The Neumann gap of a polyomino of 14 squares

· A B · · ·
· · C · D ·
· · E · F ·
G H I J K L
· M · N · ·

With ∂ψ/∂n = 0 on the boundary of these 14 unit squares, the continuum −∇² has λ₁ = 0. Bound λ₂. Where does the comparison with a graph lose?

Bounds are rounded outwards (lower ones down, upper ones up). Widths come from the printed bounds.

Let m be the mean of ψ on a square. Over adjacent pairs, Σ(m − m′)² ≤ ∫|∇ψ|², and the variance within the squares is at most ∫|∇ψ|²/π². Adding the variances between and within them gives 1/λ₂ ≤ 1/a + 1/π², where a is the gap of the squares' graph Laplacian.

The graph is a tree. Join every pair of squares by its path. By Cauchy–Schwarz, 14/a is at most the largest total length of the paths through one link.

link | smaller side | sizes | each side's summed distances to it | total length
IJ | DFJKLN | 6, 8 | 9, 15 | 6×8 + 8×9 + 6×15 = 210
EI | ABCE | 4, 10 | 6, 20 | 4×10 + 10×6 + 4×20 = 180
JK | DFKL | 4, 10 | 4, 24 | 4×10 + 10×4 + 4×24 = 176
CE | ABC | 3, 11 | 3, 30 | 3×11 + 11×3 + 3×30 = 156
HI | GHM | 3, 11 | 2, 25 | 3×11 + 11×2 + 3×25 = 130
BC | AB | 2, 12 | 1, 41 | 2×12 + 12×1 + 2×41 = 118
FK | DF | 2, 12 | 1, 35 | 2×12 + 12×1 + 2×35 = 106
AB | A | 1, 13 | 0, 53 | 13 + 53 = 66
DF | D | 1, 13 | 0, 47 | 13 + 47 = 60
GH | G | 1, 13 | 0, 37 | 13 + 37 = 50
HM | M | 1, 13 | 0, 37 | 13 + 37 = 50
KL | L | 1, 13 | 0, 37 | 13 + 37 = 50
JN | N | 1, 13 | 0, 31 | 13 + 31 = 44

So a ≥ 1/15 and λ₂ ≥ 0.0662. The Laplacian has the diagonal (1, 2, 2, 1, 2, 2, 1, 3, 3, 3, 3, 1, 1, 1). With 0.107 taken off it, the pivots are 0.893, 0.773, 0.600, 0.893, 0.225, 0.773, 0.893, 1.77, −2.11, 3.37, 1.30, 0.125, 0.424, 0.011. Only I's is negative, so a > 0.107 and λ₂ ≥ 0.105. From above, try a bilinear ψ with these corner values:

  ·  23  22  21   ·   ·   ·
  ·  23  20  19 −20 −20   ·
  ·   ·  12  12 −19 −18   ·
  5   4   4   1 −13 −16 −17
  5   4   3  −5  −9 −15 −17
  ·   4   4  −8  −7   ·   ·

Summed from A to N, ∫|∇ψ|² = (34 + 30 + 340 + 16 + 564 + 118 + 6 + 4 + 280 + 592 + 168 + 16 + 4 + 40)/6 = 1106/3, ∫ψ² = (17440 + 15144 + 9100 + 13348 + 2172 + 9856 + 732 + 508 + 154 + 1792 + 6402 + 9514 + 508 + 1906)/36 = 22144/9 and ∫ψ = −3/4. Without its mean, ψ gives λ₂ ≤ 0.150. On triangles of diameter h, Crouzeix–Raviart elements with Liu's correction, and conforming linear ones, give these lower and upper bounds:

h | edges | lower | upper | width/upper | time
1 | 99 | 0.117 | 0.154 | 24% | 10 ms
1/2 | 366 | 0.127 | 0.142 | 11% | 20 ms
1/4 | 1404 | 0.1313 | 0.1372 | 4.3% | 40 ms
1/8 | 5496 | 0.1330 | 0.1354 | 1.8% | 0.2 s (also bounding λ₃ to λ₆)

Test each step on an accurate normalized trial state, of energy 0.1342 (uncertified). Its Σ(m − m′)² is 0.109, which is 81% of that energy. Its means carry 99.0% of the norm, and their Rayleigh quotient on the graph is 0.110, against a ≈ 0.107. The largest jumps in m are 0.16 at CE, 0.15 at IJ, 0.14 at JK and 0.13 at EI.